Rabi model with a Kerr term: which of two sectors lies lower

A doublet (σz = ±1, σ₊ = σ₋† = |↑⟩⟨↓|) couples to an untruncated oscillator a. In units of a's quantum,
H = a†a + 0.1σz + 0.25a†²a² + (a + a†)(σ₊ + σ₋).
E₁ is the lowest energy among the states that H connects to |0,↓⟩ (no quanta), and E₂ the same for |0,↑⟩. Enclose E₂ − E₁.

Bounds, which may include a small safety margin, are rounded outwards (lower ones down, upper ones up), and pivots are rounded down. Gaps come from the printed numbers.

First sector. aσ₊ annihilates |0,↓⟩, and a†σ₊ and a†σ₋ alternately generate |0,↓⟩, |1,↑⟩, |2,↓⟩, |3,↑⟩, |4,↓⟩, …. In this chain d(n) = ⟨n|H|n⟩ and β(n) = ⟨n−1|H|n⟩², counting sites from 0.
|2j,↓⟩: d(2j) = 2j − 0.1 + 0.25(2j)(2j−1) = j² + 1.5j − 0.1, β(2j) = 2j.
|2j+1,↑⟩: d(2j+1) = (2j+1) + 0.1 + 0.25(2j+1)(2j) = j² + 2.5j + 1.1, β(2j+1) = 2j+1.
Thus d = −0.1, 1.1, 2.4, 4.6, 6.9, 10.1, 13.4, 17.6, … and β = 0, 1, 2, 3, 4, 5, 6, 7, ….

Second sector. aσ₋ annihilates |0,↑⟩, and a†σ₋ and a†σ₊ alternately generate |0,↑⟩, |1,↓⟩, |2,↑⟩, |3,↓⟩, |4,↑⟩, ….
|2j,↑⟩: d(2j) = 2j + 0.1 + 0.25(2j)(2j−1) = j² + 1.5j + 0.1, β(2j) = 2j.
|2j+1,↓⟩: d(2j+1) = (2j+1) − 0.1 + 0.25(2j+1)(2j) = j² + 2.5j + 0.9, β(2j+1) = 2j+1.
Thus d = 0.1, 0.9, 2.6, 4.4, 7.1, 9.9, 13.6, 17.4, … and β = 0, 1, 2, 3, 4, 5, 6, 7, ….

In the first sector, ψ = (20, −16, 8, −3, 1) has Σψ² = 730 and Σdψ² = −40 + 281.6 + 153.6 + 41.4 + 6.9 = 443.5, and the links subtract 2(320√1 + 128√2 + 24√3 + 3√4) ≥ 1097.17, so ⟨H⟩ ≤ (443.5 − 1097.17)/730 ≤ −0.895. For any weight q > 0, a link can lower the energy by at most qψ(n)² + (β/q)ψ(n−1)², by a completed square. So H ≥ diag R, with R(n) = d(n) − q(n) − β(n+1)/q(n+1) and q(0) = 0. In the second sector, q(2j) = 1.25(2j) and q(2j+1) = 1.25(2j+1) give
R(2j) = j² + 1.5j + 0.1 − 1.25(2j) − 0.8 = j² − j − 0.7,
R(2j+1) = j² + 2.5j + 0.9 − 1.25(2j+1) − 0.8 = j² − 1.15.
Beyond site 4, R(n) ≥ R(5) = 2.85 ≥ x = −0.857, so there the pivots of H − x, eliminated inwards by p(n) = d(n) − x − β(n+1)/p(n+1), are at least q(n). From q(5) = 6.25, rounding down:
p(4): 7.957 − 5/6.25 → 7.157
p(3): 5.257 − 4/7.157 → 4.698
p(2): 3.457 − 3/4.698 → 2.818
p(1): 1.757 − 2/2.818 → 1.047
p(0): 0.957 − 1/1.047 → 0.001
All are positive, so E₂ ≥ −0.857 > −0.895 ≥ E₁.

Conversely, for E₂, ψ = (50, −48, 24, −9, 2) has Σψ² = 5465 and Σdψ² = 250 + 2073.6 + 1497.6 + 356.4 + 28.4 = 4206, and the links subtract 2(2400√1 + 1152√2 + 216√3 + 18√4) ≥ 8878.5, so ⟨H⟩ ≤ (4206 − 8878.5)/5465 ≤ −0.854. For E₁, q(2j) = 1.6(2j) and q(2j+1) = 1.6(2j+1) give
R(2j) = j² + 1.5j − 0.1 − 1.6(2j) − 0.625 = j² − 1.7j − 0.725,
R(2j+1) = j² + 2.5j + 1.1 − 1.6(2j+1) − 0.625 = j² − 0.7j − 1.125.
Beyond site 4, R(n) ≥ R(5) = 1.475 ≥ x = −0.899, and from q(5) = 8:
p(4): 7.799 − 5/8 → 7.174
p(3): 5.499 − 4/7.174 → 4.941
p(2): 3.299 − 3/4.941 → 2.691
p(1): 1.999 − 2/2.691 → 1.255
p(0): 0.799 − 1/1.255 → 0.002
Hence 0.038 ≤ E₂ − E₁ ≤ −0.854 + 0.899 = 0.045.

With more digits, and the two gaps' sum relative to the splitting of about 0.0417:
last site kept | E₁ | E₂ | both gaps/splitting | decided | time
1 | [−1.43, −0.66] | [−0.91, −0.57] | 27 | no | 6 ms
2 | [−0.900, −0.849] | [−0.875, −0.799] | 3.0 | no | 7 ms
3 | [−0.8983, −0.8916] | [−0.860, −0.848] | 0.45 | yes | 7 ms
4 | [−0.89746, −0.89693] | [−0.85597, −0.85517] | 0.032 | yes | 6 ms
6 | [−0.89731623, −0.89731547] | [−0.8556314, −0.8556301] | 4.9e-5 | yes | 7 ms
So 0.0416840 ≤ E₂ − E₁ ≤ 0.0416862 from the last row, against 0.2 without the coupling. The last row's upper states have ⟨a†a⟩ ≈ 0.577 and ⟨σz⟩ ≈ −0.283, against ⟨a†a⟩ ≈ 0.678 and ⟨σz⟩ ≈ 0.132 (uncertified).

With the couplings scaled by λ:
λ | E₂ − E₁
0.25 | [0.176, 0.177]
0.5 | [0.125, 0.126]
0.75 | [0.0766, 0.0767]
1 | [0.0416, 0.0417]
1.25 | [0.0205, 0.0206]
1.5 | [0.00905, 0.00906]
2 | [0.000896, 0.000897]